Critical couplings of the finite-range well r²(1 − r²) in four dimensions, from Birman–Schwinger traces

In the continuum in four dimensions, H = −∇² − g v(r) (ħ = 1, mass ½), with v(r) = r²(1 − r²) for r < 1 and v = 0 beyond. Bound states with ℓ = 0 appear at couplings g₁ < g₂ < …. Bound the first two from the sums Tₙ = Σⱼ gⱼ⁻ⁿ, then repeat for ℓ = 1 and for ℓ = 2.

Bounds are rounded outwards (lower ones down, upper ones up). Percentages come from the printed numbers.

At zero energy the radial function is f, with f″ + 3f′/r = −g v f and f(0) = 1. It joins 1/r² at r = 1 when the Jost function D(g) = f(1) + f′(1)/2 vanishes. In f = Σ(−g)ⁿfₙ, with f₀ = 1, the step from v fₙ to fₙ₊₁ turns r^p into r^(p+2)/((p + 2)(p + 4)). With D = Σ(−g)ⁿdₙ, so that dₙ₊₁ = ∫₀¹ r v fₙ dr/2:

v f₀ = r² − r⁴
f₁ = r⁴/24 − r⁶/48
d₁ = 1/8 − 1/12 = 1/24 ≈ 0.04166667
v f₁ = r⁶/24 − r⁸/16 + r¹⁰/48
f₂ = r⁸/1920 − r¹⁰/1920 + r¹²/8064
d₂ = 1/384 − 1/320 + 1/1152 = 1/2880 ≈ 0.0003472222
v f₂ = r¹⁰/1920 − r¹²/960 + 13r¹⁴/20160 − r¹⁶/8064
f₃ = r¹²/322560 − r¹⁴/215040 + 13r¹⁶/5806080 − r¹⁸/2903040
d₃ = 1/46080 − 1/26880 + 13/645120 − 1/290304 = 1/829440 ≈ 1.205633×10⁻⁶
d₄ = 1/437944320, d₅ = 1/367873228800

Decimals are shown rounded, and later steps use unrounded values. D is the determinant Π(1 − g/gⱼ) of a positive kernel, so T₁ = d₁, T₂ = d₁T₁ − 2d₂, and so on by Newton's identities:

T₂ = 1/576 − 1/1440 = 1/960 ≈ 0.0010416667
T₃ = 1/23040 − 1/69120 + 1/276480 = 1/30720 ≈ 0.000032552083
T₄ = 1/737280 − 1/2764800 + 1/19906560 − 1/109486080 = 7/6758400 ≈ 1.0357481×10⁻⁶
T₅ ≈ 3.3027682×10⁻⁸

Positivity means Tₙ^(−1/n) < g₁ < Tₙ₋₁/Tₙ. By Bonferroni's inequalities, the first zero of D cut off at order n is a lower bound for odd n and an upper one for even n. A validated node count gives 31.3493897 < g₁ < 31.3493898, and brackets give each printed bound's relative error, from the middle of that interval.

n | Tₙ^(−1/n) | Tₙ₋₁/Tₙ | zero at order n
1 | 24.0 (23%) | none | 24.0 (23%)
2 | 30.98 (1.2%) | 40.0 (28%) | 33.2 (5.9%)
3 | 31.318 (0.10%) | 32.00 (2.1%) | 31.258 (0.29%)
4 | 31.3463 (0.0099%) | 31.429 (0.25%) | 31.3529 (0.011%)
5 | 31.34904 (0.0011%) | 31.360 (0.034%) | 31.349300 (0.00029%)

Four traces also define a 2×2 Ritz problem, (T₁ − gT₂)(T₃ − gT₄) = (T₂ − gT₃)², or g² − 480g + 14080 = 0. Its roots G₁ ≈ 31.3855 and G₂ ≈ 448.61 give g₁ ≤ 31.386, 2.2 times closer than T₃/T₄, and g₂ ≤ 449. Taking G₂⁻⁴ ≈ 2.47×10⁻¹¹ out of T₄ raises that trace's bound from 31.34631 to g₁ ≥ 31.34649, which removes 5.8% of its error. Taking G₁⁻² ≈ 0.0010152 out of T₂ gives g₂ ≥ 194, which is 13% below the node count's g₂ ≈ 223.91.

For ℓ = 1, the divisor is (p + 2)(p + 6) and D = f(1) + f′(1)/4:
v f₀ = r² − r⁴
f₁ = r⁴/32 − r⁶/60
d₁ = 1/16 − 1/24 = 1/48 ≈ 0.02083333
v f₁ = r⁶/32 − 23r⁸/480 + r¹⁰/60
f₂ = r⁸/3072 − 23r¹⁰/67200 + r¹²/11520
d₂ = 1/1024 − 23/19200 + 1/2880 = 29/230400 ≈ 0.0001258681
d₃ = 289/812851200, d₄ ≈ 5.790745×10⁻¹⁰
T₂ = 1/2304 − 29/115200 = 7/38400 ≈ 0.0001822917
T₃ = 7/1843200 − 29/11059200 + 289/270950400 = 9/4014080 ≈ 2.242108×10⁻⁶
T₄ ≈ 4.671058×10⁻⁸ − 2.294470×10⁻⁸ + 7.407055×10⁻⁹ − 2.316298×10⁻⁹ ≈ 2.885664×10⁻⁸
Then g² − 825.0369g + 57786.70 = 0, so 76.727 ≤ g₁ ≤ 77.29 and, from T₂, 259 ≤ g₂ ≤ 748.

For ℓ = 2, the divisor is (p + 2)(p + 8) and D = f(1) + f′(1)/6:
v f₀ = r² − r⁴
f₁ = r⁴/40 − r⁶/72
d₁ = 1/24 − 1/36 = 1/72 ≈ 0.01388889
v f₁ = r⁶/40 − 7r⁸/180 + r¹⁰/72
f₂ = r⁸/4480 − 7r¹⁰/28800 + r¹²/15552
d₂ = 1/1920 − 7/10800 + 1/5184 = 17/259200 ≈ 0.00006558642
d₃ = 5123/32920473600, d₄ ≈ 2.216924×10⁻¹⁰
T₂ = 1/5184 − 17/129600 = 1/16200 ≈ 0.00006172840
T₃ = 1/1166400 − 17/18662400 + 5123/10973491200 = 907/2194698240 ≈ 4.132687×10⁻⁷
T₄ ≈ 5.7398425×10⁻⁹ − 4.0485444×10⁻⁹ + 2.1613534×10⁻⁹ − 8.867696×10⁻¹⁰ ≈ 2.965882×10⁻⁹
Then g² − 1276.221g + 157017.0 = 0, so 135.51 ≤ g₁ ≤ 138.0 and, from T₂, 330 ≤ g₂ ≤ 1139.

In these two cases node counts give g₁ ≈ 76.792 and 135.87, and g₂ ≈ 319.20 and 427.53, so g₂/g₁ goes from 7.14 to 4.16 and 3.15. Bargmann's 1/T₁ now falls short of g₁ by 37% and 47%, and T₂^(−1/2) by 3.6% and 6.3%. Since 138.0 < 194, the first ℓ = 2 level binds before the second ℓ = 0 level.